Casimir inequalities for the spin-½ Heisenberg chain of linked tetrahedra

Each cell n ∈ ℤ has spins aₙ, bₙ, cₙ and dₙ of length ½ (ħ = 1), and

H = Σₙ [−2 (aₙ·bₙ + aₙ·cₙ + aₙ·dₙ + bₙ·cₙ + bₙ·dₙ + cₙ·dₙ) + dₙ·aₙ₊₁].

Bound the ground-state energy per cell, e, in exact rationals by adding angular momenta.

Bounds and percentage ranges are rounded outwards (lower ends down, upper ends up). The gap and percentages come from the printed bounds.

Averaged over n, let x = ⟨aₙ·bₙ + aₙ·cₙ + bₙ·dₙ + cₙ·dₙ⟩/4, y = ⟨aₙ·dₙ⟩, z = ⟨bₙ·cₙ⟩ and u = ⟨dₙ·aₙ₊₁⟩, so that e = −8x − 2y − 2z + u. A block here is two groups of spins, with one coupling inside each and one between them. The pairs in a group of total length A add up to [A(A + 1) − Σs(s + 1)]/2, and groups of lengths A ≥ B have a scalar product in [−B(A + 1), AB]. A block's lowest level, averaged over its images under the lattice's symmetries, is a linear inequality on the means, and a linear program combines these.

Single bonds give x ≤ 1/4, y ≤ 1/4, z ≤ 1/4 and u ≥ −3/4, so e ≥ −2 − 1/2 − 1/2 − 3/4 = −15/4 = −3.75. Such blocks of three, four, five or six gain nothing in x, y, z and u alone.

All two-group blocks of up to six among seven consecutive spins (ordered a₁, b₁, c₁, d₁, a₂, …), with 11 unknowns, stay at −15/4.

From above, take products of blocks in which two groups at full length are coupled to their least total spin. The projection theorem gives the moments, and a bond between blocks has their product. Periods of 1 and 2 cells were searched.
- Single spins, repeated every two cells: point a₁, b₁, c₁, d₁ up and a₂, b₂, c₂, d₂ down. Then x = 1/4, y = 1/4, z = 1/4 and u = −1/4, so e ≤ −13/4 = −3.25.
- Pairs: nothing lower was found.
- Up to four spins: nothing lower was found.

Numerically, weighted clusters of 13 spins certify e ≥ −3.355 (3 s for the best cluster tried), and a matrix-product state of bond dimension 32 certifies e ≤ −3.340 (2 s). The gap between the rational bounds −15/4 and −13/4 is 0.500, about 15% of |e| ≈ 3.340. By the numerical bounds, the rational lower bound's own error is 79 to 82% of that gap.

The matrix-product state has x = 0.2469, y = 0.2417, z = 0.2500 and u = −0.3816 (uncertified). Its excess over −15/4 is the sum of each inequality's slack times its multiplier:

inequality | slack | multiplier | product
x ≤ 1/4 | 0.0031 | 8 | 0.0248
y ≤ 1/4 | 0.0083 | 2 | 0.0166
z ≤ 1/4 | 0.0000 | 2 | 0.0000
u ≥ −3/4 | 0.3684 | 1 | 0.3684

These products, from the rounded means, add up to 0.4098.